Choosing moments to bound the energy of squaric acid in the Hubbard model

The molecule is C₄H₂O₄, with the SMILES O=C1C(O)=C(O)C1=O. Its eight heavy atoms, numbered in that order, have one π orbital each, and the eight bonds are 1–2–3–4, 5–6, 7–8, 2–7, 3–5 and 5–7. The Hamiltonian is H = −t Σ hᵢⱼ + Σ εᵢnᵢ + U Σ nᵢ↑nᵢ↓, where hᵢⱼ = Σσ (c†ᵢσ cⱼσ + h.c.) hops along a bond. Here t = 1 and U = 3, so energies are in units of t. The site energy εᵢ is −1 on oxygens 1 and 8, −3.5 on oxygens 4 and 6, and 0 elsewhere.

E₀ is the lowest energy of this finite lattice model with 10 π electrons. Which of 12 families of constraints raise a lower bound on it most?

Bounds are rounded outwards (lower ones down, upper ones up), and in the table of candidates, shares between 1.5% and 2% are rounded down. Unless stated otherwise, gaps and percentages come from the printed numbers.

The Hückel levels are −3.899, −3.723, −2.269, −1.469, −0.817, 0.448, 0.484 and 2.243, so 10 free electrons close a shell below a gap of 1.265, at a total of −24.35. With the interaction, the best determinant found, which breaks spin symmetry with |n↑ − n↓| up to 0.69, gives E₀ ≤ −13.9840, and a Lanczos vector of spin 0 over 3136 determinants gives E₀ ≤ −14.6639. Their difference, 0.6799, serves as the correlation energy.

A ground state makes the matrix ⟨A†B⟩ positive semidefinite for A, B in any list of operators, and has ⟨A†(Σnᵢ − 10)⟩ = 0, so the least ⟨H⟩ under these conditions is a lower bound. The first list has 1, cᵢσ, nᵢ, nᵢ↑nᵢ↓, cᵢ↑cᵢ↓, the spins Sᵢ and their adjoints. Averaging over spin rotations and the symmetry (1↔8, 2↔7, 3↔5, 4↔6) leaves 116 unknown moments, and the bound is −17.7609. No state has the optimal moments found. They make atom 2 empty, single and double with probabilities p₀ = 0.000, p₁ = 1.000 and p₂ = 0.000, for which Cauchy–Schwarz limits √(⟨h₁₂⟩² + ⟨h₂₃⟩² + ⟨h₂₇⟩²) to √(8p₁)(√p₀ + √p₂) = 0.00, yet they have √(1.720² + 0.778² + 0.624²) = 1.99.

At atom 2 the equations of motion are
  [c₂↑, H] = −c₁↑ − c₃↑ − c₇↑ + 3n₂↓c₂↑,
  [n₂↓c₂↑, H] = 3n₂↓c₂↑ − (n₂↓c₁↑ − S⁻₂c₁↓ + c†₁↓c₂↑c₂↓) − (n₂↓c₃↑ − S⁻₂c₃↓ + c†₃↓c₂↑c₂↓) − (n₂↓c₇↑ − S⁻₂c₇↓ + c†₇↓c₂↑c₂↓).
They suggest some of these 12 candidates, each taken together with adjoints, spin-rotated images and i ↔ j:
- Hubbard operators: nᵢ↓cᵢ↑ on the 8 atoms
- bond hops: c†ᵢσ cⱼσ′ on the 8 bonds
- bond pairs: cᵢσ cⱼσ′ on the 8 bonds
- spin-dressed electrons: Sᶻᵢcⱼ↑ + S⁻ᵢcⱼ↓ on the 8 bonds
- charge-dressed electrons: nᵢcⱼ↑ on the 8 bonds
- pair-dressed holes: c†ⱼ↓cᵢ↑cᵢ↓ on the 8 bonds
- spin twists: Sᵢ×Sⱼ on the 8 bonds
- assisted hops: Σσ (nᵢ,−σ − ½)c†ᵢσ cⱼσ on the 8 bonds
- distant spin dressings: Sᶻᵢcₖ↑ + S⁻ᵢcₖ↓ on the 10 pairs i, k two bonds apart
- distant hops: c†ᵢσ cₖσ′ on the 10 pairs i, k two bonds apart
- two-site density matrices: ρ ⪰ 0 on the 8 bonds
- three-site density matrices: ρ ⪰ 0 on the 12 connected triples

Each round tries every candidate left. The table gives the share of the remaining gap that it closes, and the best is kept. A row ends when its family is kept. We stop after six rounds. Figures for sets whose bounds aren't printed use unrounded values.

candidate | round 1 | round 2 | round 3 | round 4 | round 5 | round 6
Hubbard operators | 88%
bond hops | 72% | 1% | 14% | 7% | 4% | 1.6%
bond pairs | 43% | 0% | 0% | 0% | 0% | 0%
spin-dressed electrons | 0% | 62%
charge-dressed electrons | 55% | 35% | 28% | 30%
pair-dressed holes | 52% | 10% | 17% | 15% | 43%
spin twists | 0% | 0% | 7% | 0.1% | 0% | 0%
assisted hops | 45% | 0.1% | 4% | 5% | 1% | 1%
distant spin dressings | 0% | 29% | 53%
distant hops | 2% | 0% | 11% | 1% | 0.2% | 0.3%
two-site density matrices | 45% | 1% | 6% | 8% | 3% | 1%
three-site density matrices | 70% | 15% | 42% | 24% | 21% | 14%

round | added | moments | largest block | seconds for the kept set | E₀ ≥ | gap/correlation energy
1 | Hubbard operators | 160 | 8 | 0.08 | −15.0487 | 57%
2 | spin-dressed electrons | 309 | 16 | 0.2 | −14.8100 | 21%
3 | distant spin dressings | 606 | 26 | 0.9 | −14.7328 | 10%
4 | charge-dressed electrons | 894 | 34 | 2.2 | −14.7119 | 7.1%
5 | pair-dressed holes | 1247 | 42 | 3.8 | −14.6912 | 4.0%
6 | three-site density matrices | 1433 | 42 | 6.2 | −14.6875 | 3.5%

The spin-dressed electrons work together with the Hubbard operators: they raise the bound by under 0.001 in round 1, but by 0.2387 in round 2. Once the Hubbard operators are in, the gain from bond hops falls from 2.223 to 0.004. Leaving one family out of the final set multiplies its gap by 6.9 (Hubbard operators), 3.2 (spin-dressed electrons), 1.84 (distant spin dressings), 1.55 (charge-dressed electrons), 1.62 (pair-dressed holes) and 1.16 (three-site density matrices).

Here are some uncertified moments of the optima found, beside the symmetry-averaged trial state's. Spin correlations are left out where the energy needn't fix them yet.

moment | round 1 | round 2 | round 6 | trial state
⟨n₁⟩ | 1.141 | 1.165 | 1.173 | 1.174
⟨n₂⟩ | 0.968 | 0.943 | 0.935 | 0.932
⟨n₃⟩ | 0.994 | 0.979 | 0.981 | 0.980
⟨n₄⟩ | 1.897 | 1.912 | 1.912 | 1.914
⟨n₁↑n₁↓⟩ | 0.179 | 0.209 | 0.221 | 0.223
⟨n₂↑n₂↓⟩ | 0.128 | 0.121 | 0.122 | 0.122
⟨n₃↑n₃↓⟩ | 0.102 | 0.125 | 0.137 | 0.140
⟨n₄↑n₄↓⟩ | 0.897 | 0.913 | 0.913 | 0.914
⟨h₁₂⟩ | 1.378 | 1.404 | 1.431 | 1.447
⟨h₂₃⟩ | 0.800 | 0.784 | 0.745 | 0.737
⟨h₂₇⟩ | 0.668 | 0.618 | 0.607 | 0.591
⟨h₃₄⟩ | 0.628 | 0.578 | 0.576 | 0.573
⟨h₃₅⟩ | 1.043 | 1.150 | 1.201 | 1.214
⟨S₁·S₂⟩ | – | −0.418 | −0.417 | −0.423
⟨S₂·S₃⟩ | – | −0.172 | −0.112 | −0.108
⟨S₂·S₇⟩ | – | −0.119 | −0.068 | −0.064
⟨S₃·S₄⟩ | – | −0.029 | −0.029 | −0.030

The mean occupations per one-electron orbital, each rounded on its own, are:

level | round 1 | round 2 | round 6 | trial state
−3.899 | 1.996 | 1.992 | 1.991 | 1.991
−3.723 | 1.988 | 1.986 | 1.987 | 1.988
−2.269 | 1.936 | 1.907 | 1.898 | 1.898
−1.469 | 1.744 | 1.773 | 1.781 | 1.787
−0.817 | 1.513 | 1.669 | 1.711 | 1.719
0.448 | 0.398 | 0.315 | 0.267 | 0.257
0.484 | 0.366 | 0.288 | 0.285 | 0.277
2.243 | 0.059 | 0.070 | 0.080 | 0.083

With the multipliers checked in interval arithmetic, the families kept give −14.6875 ≤ E₀ ≤ −14.6639.